Delsarte–Yudin bounds for 14 particles on the sphere S² with the soft-core repulsion 1/(1 + (r/1.5)⁶)

N = 14 classical particles lie on the unit sphere in ℝ³, and r is the chord between two. The energy E sums 1/(1 + (r/1.5)⁶) over all 91 pairs, and E₀ is its minimum. Particles may coincide.

Bounds are rounded outwards (lower ones down, upper ones up). Gaps and the slack on the trial come from the printed bounds.

Write 1/(1 + (r/1.5)⁶) as f(t), with t = x·y = 1 − r²/2. The zonal polynomials of S² are P₁ = t, P₂ = (3t² − 1)/2, P₃ = (5t³ − 3t)/2, P₄ = (35t⁴ − 30t² + 3)/8, P₅ = (63t⁵ − 70t³ + 15t)/8, … By the addition theorem, each structure factor S_k = 1 + (1/7) Σ_pairs P_k(t) is a sum of squares. For h = Σ c_k P_k,
E = 98 c₀ − 7 h(1) + Σ_pairs (f − h) + 7 Σ_(k≥1) c_k S_k,
so E₀ ≥ 98 c₀ − 7 h(1) if h ≤ f and c₁, c₂, … ≥ 0. Numerically f = 0.597 + 0.520 P₁ − 0.00657 P₂ − 0.114 P₃ − 0.0234 P₄ + 0.0195 P₅ + 0.0105 P₆ + … The negative P₂ term rules out h = f.

Linear programs find h, and interval arithmetic proves h ≤ f. The dual optimum (uncertified) gives a particle w partners at each contact point t, and its first negative S_k shows the least degree worth trying next.
degree | t (w) with w ≥ 0.01 | f(t) | lower bound | next S_k ≤ −0.002 (k ≤ 30) | seconds
1 | −0.417 (9.9), 1 (3.1) | 0.334, 1 | 44.906 | – | 0.04

The best of 300 descents puts the particles on 4 sites, to within r = 0.02: 2 sites holding 4 and 2 sites holding 3. Pairs of sites lie at t = −0.430 (×1), −0.333 (×4), −0.224 (×1). Its S_k start 0.020, 0.23, 7.8, 3.5, 0.35, 5.6. Its verified energy gives 44.906 ≤ E₀ ≤ 45.207. Random positions average 54.318, so the correlation energy (the amount that the upper bound saves) is 9.111. Relative to the correlation energy, the gap is 3.3% at degree 1.

A short certificate is exactly
h = 0.5295 + 0.47 P₁,
with h ≤ f proved on 9 subintervals. It has h(1) = 0.9995 against f(1) = 1, so E₀ ≥ 44.894. Its slack on the trial is 0.313. From unrounded values, S₁ supplies 21.4% of that. The table shares out the rest, assigning the trial's pairs to the nearest local minimum of f − h.
t | P₁ | f | h | pairs | share of slack
−0.418 | −0.418 | 0.3331 | 0.3330 | 73 | 75.7%
1 | 1 | 1.0000 | 0.9995 | 18 | 2.9%

The same h gives E₀ ≥ 0.26475N² − 0.49975N for every N.
N | lower | trial's sites × occupancy | upper
12 | 32.127 | 3×4 | 32.242
13 | 38.246 | 1×4 + 3×3 | 38.516
14 | 44.894 | 2×4 + 2×3 | 45.207
15 | 52.072 | 3×4 + 1×3 | 52.368
16 | 59.780 | 4×4 | 60.026

Must particles come close? If all pairs have r ≥ r₀, h ≤ f is only needed there, and degree 30 gives E ≥ 44.919 for r₀ = 0.05, E ≥ 44.997 for r₀ = 0.1 and E ≥ 45.389 for r₀ = 0.2. The last exceeds the upper bound, so every ground state has a pair with r < 0.2.